Gap of an XYZ ferromagnet at its factorizing field on the square bilayer

Spins ½ sit on the square bilayer (each site has 4 in-plane bonds and 1 interlayer bond). H sums a term h over the bonds: P + 3Q, where P projects on |↑↑⟩ − 3|↓↓⟩ and Q on the singlet. Bound the least nonzero level Δ in the limit of large tori.

All bounds are rounded outwards (lower ones down, upper ones up). The percentage width comes from the printed bounds.

In Pauli matrices, h = 1 − (9/10)XX′ − (3/5)YY′ − (1/2)ZZ′ − (1/5)(Z + Z′). The two uniform products of |↑⟩ ± (√3/3)|↓⟩ have zero energy, and overlap by 1/2 per site.

Upper bounds. Call one ground state's spin 0 and the orthogonal spin 1. Then h gives 01 the energy 9/5 and 11 the energy 2/5, with amplitude −6/5 for 01 ↔ 10 and −√3/5 for 01 ↔ 11. Waves of a few flips become orthogonal to both ground states on large tori. One flip spread evenly over all sites costs 5 × 3/5 = 3. The normalized uniform waves of one flip, two on in-plane bonds and two on interlayer bonds have the matrix [[3,−2√6/5,−√6/5], [−2√6/5,74/5,0], [−√6/5,0,74/5]], whose lowest level gives Δ ≤ 2.90. Bloch waves of all configurations within 1, 2, 3 moves of one flip (7, 39, 247 per cell, 0.08 s) give 2.90, 2.87, 2.86, and 97.7% of the best one's weight is on single flips. Allowing up to 4 moves gains nothing in the first 3 digits.

Lower bounds come from H² ≥ γH. In H², products of disjoint bonds are ≥ 0, and adjacent ones obey {h,h′} ≥ −c(h + h′), with c set by the worse parity sector of three spins:
on ↓↑↑, ↑↓↑, ↑↑↓, ↓↓↓: h + h′ = [[16,−15,0,−3], [−15,30,−15,0], [0,−15,16,−3], [−3,0,−3,18]]/10, {h,h′} = [[15,−120,117,−36], [−120,225,−120,45], [117,−120,15,−36], [−36,45,−36,81]]/50, c = 51/40
Also h ≤ h² ≤ 3h. So each bond is left with γ = 1 − 8 × 1.275 ≈ −9.2, which proves nothing.

Knabe's argument squares the star of bonds at each site, which counts each adjacent pair once and each h² twice. The star of 5 has gap ≥ 0.691. Then each bond is left with γ = 0.691 + 0.691 − 3 ≈ −1.6, which proves nothing.
The squares of bonds have gap ≥ 0.951 (a root of 25x³ − 350x² + 1168x − 816). Square each instead, correct the count of h², and pay c for the adjacent pairs left over. Then the weakest bonds, the in-plane ones, are left with γ = 3 × 0.951 − 6 − 2 × 1.275 ≈ −5.7, which proves nothing.

A semidefinite program instead splits H² − γH, sharing out its nearby products and each P and Q among clusters so that every cluster's operator is ≥ 0:
clusters added | shapes so far | unknown weights | Δ ≥ | seconds
three connected sites | 3 | 8 | fails (≈ −7.3) | 0.02
a site with its neighbours and all their mutual bonds | 4 | 15 | 0.189 | 0.06
loops of 4 sites | 6 | 26 | 0.575 | 0.09
all connected sets of 4 | 16 | 95 | 0.576 | 0.2
all connected sets of 5 | 51 | 533 | 0.957 | 1
two loops with a common bond, up to 7 sites | 55 | 598 | 1.53 | 1
Without the products of disjoint bonds, the last row would give 0.189.

So 1.53 ≤ Δ ≤ 2.86, a width of 47% of the upper bound.